Seven quantum particles joined as a network of 8 bonds: bounds from springs

Seven distinguishable particles of mass 1 move in the one-dimensional continuum at zero total momentum. They are bonded along 14, 15, 23, 24, 25, 36, 37, 45, and H = Σpᵢ²/2mᵢ + Σ_bonds v(r), with ħ = 1. Bound the ground-state energy E for v = √r and v = r.

Bounds are rounded outwards (lower ones down, upper ones up), and the constants in their formulas in the safe direction; error margins can move even an exact value by one in its last digit. Percentages come from the printed numbers.

If the kinetic energy is at least Σap², with each p conjugate to its bond, then E is at least the sum of the lowest levels e(a) of ap² + v. The naive split divides each particle's 1/2m equally among its bonds. Any springs kr²/2 on the bonds give a split that wastes nothing: if their ground state has ⟨r²⟩ = (1/2)D on a bond, then a = kD²/2 and p = Σₗ⟨rₗ·r⟩pₗ/⟨r²⟩ (optimized Hall–Post). In the tables D, a and e are rounded down in turn, and sums count each bond of a row. For k = 1 the normal modes' z = ω² solve (z − 1)(z − 4)(z⁴ − 11z³ + 40z² − 52z + 14) = 0, and are 0.359, 1, 2.28, 3.59, 4, 4.78, so Σω = ΣD ≈ 9.19.
bonds | naive a | D | a
14, 15 | 1/4 + 1/6 = 5/12 | 1.10145 | 0.60659
23 | 1/6 + 1/6 = 1/3 | 1.21089 | 0.73312
24, 25 | 1/6 + 1/6 = 1/3 | 1.06019 | 0.56200
36, 37 | 1/6 + 1/2 = 2/3 | 1.32670 | 0.88006
45 | 1/6 + 1/6 = 1/3 | 0.99999 | 0.49999

For v = √r, scaling gives e(a) ≥ 1.05961 a^(1/5). The best springs obey k ∝ 1/D^(3/4), solved by iteration (0.06 s) and rounded.
bond | naive e | e at k = 1 | tuned k | D | a | e
14 (×2) | 0.8894 | 0.95879 | 0.92 | 1.14177 | 0.59967 | 0.95659
23 | 0.8505 | 0.99582 | 0.81 | 1.34166 | 0.72902 | 0.99470
24 (×2) | 0.8505 | 0.94426 | 0.95 | 1.09006 | 0.56440 | 0.94506
36 (×2) | 0.9770 | 1.03287 | 0.73 | 1.54927 | 0.87608 | 1.03194
45 | 0.8505 | 0.92244 | 1 | 1.01665 | 0.51678 | 0.92855
Summing over bonds gives E ≥ 7.1348 (naive), 7.79010 (k = 1) and 7.79043 (tuned k). Parabolas α + 0.742 kr²/2 that touch v lie above it, so envelope theory gives Σα + (1/2)Σω ≤ 5.5133 + 4.2687 × √0.742, and E ≤ 9.1904. A Gaussian with variances sD has ⟨H⟩ ≤ 1.0672/s + 6.9250 s^(1/4), so E ≤ 7.8580 at s = 0.679. Write it as exp(−ρ²/4s). Any function of this hyperradius ρ sees at most −0.71147∇² + 4.5686 √ρ in 6 dimensions, the operator that reproduces those terms, so E ≤ 7.8381.
Thus 7.79043 ≤ E ≤ 7.8381. Relative to the best upper bound, the three splits fall short by 9.0%, 0.61% and 0.61%, and the envelope misses by 17%. Tuning the springs closes under 1% of the gap left at k = 1.

For v = r, scaling gives e(a) ≥ 1.01879 a^(1/3). The best springs obey k ∝ 1/√D, solved by iteration (0.06 s) and rounded.
bond | naive e | e at k = 1 | tuned k | D | a | e
14 (×2) | 0.7609 | 0.862415 | 0.95 | 1.12603 | 0.60227 | 0.860363
23 | 0.7063 | 0.918635 | 0.89 | 1.28228 | 0.73168 | 0.918033
24 (×2) | 0.7063 | 0.840743 | 0.97 | 1.07774 | 0.56333 | 0.841406
36 (×2) | 0.8899 | 0.976312 | 0.83 | 1.45409 | 0.87746 | 0.975349
45 | 0.7063 | 0.808608 | 1 | 1.01015 | 0.51020 | 0.814075
Summing over bonds gives E ≥ 6.1268 (naive), 7.086183 (k = 1) and 7.086344 (tuned k). Parabolas α + 1.58 kr²/2 that touch v lie above it, so envelope theory gives Σα + (1/2)Σω ≤ 2.7533 + 4.3978 × √1.58, and E ≤ 8.2813. A Gaussian with variances sD has ⟨H⟩ ≤ 1.0995/s + 6.9797 √s, so E ≤ 7.1241 at s = 0.463. Functions of its hyperradius see at most −0.73300∇² + 2.9702 ρ in 6 dimensions, so E ≤ 7.1123.
Thus 7.086344 ≤ E ≤ 7.1123. Relative to the best upper bound, the three splits fall short by 14%, 0.37% and 0.36%, and the envelope misses by 16%. Tuning the springs closes under 1% of the gap left at k = 1.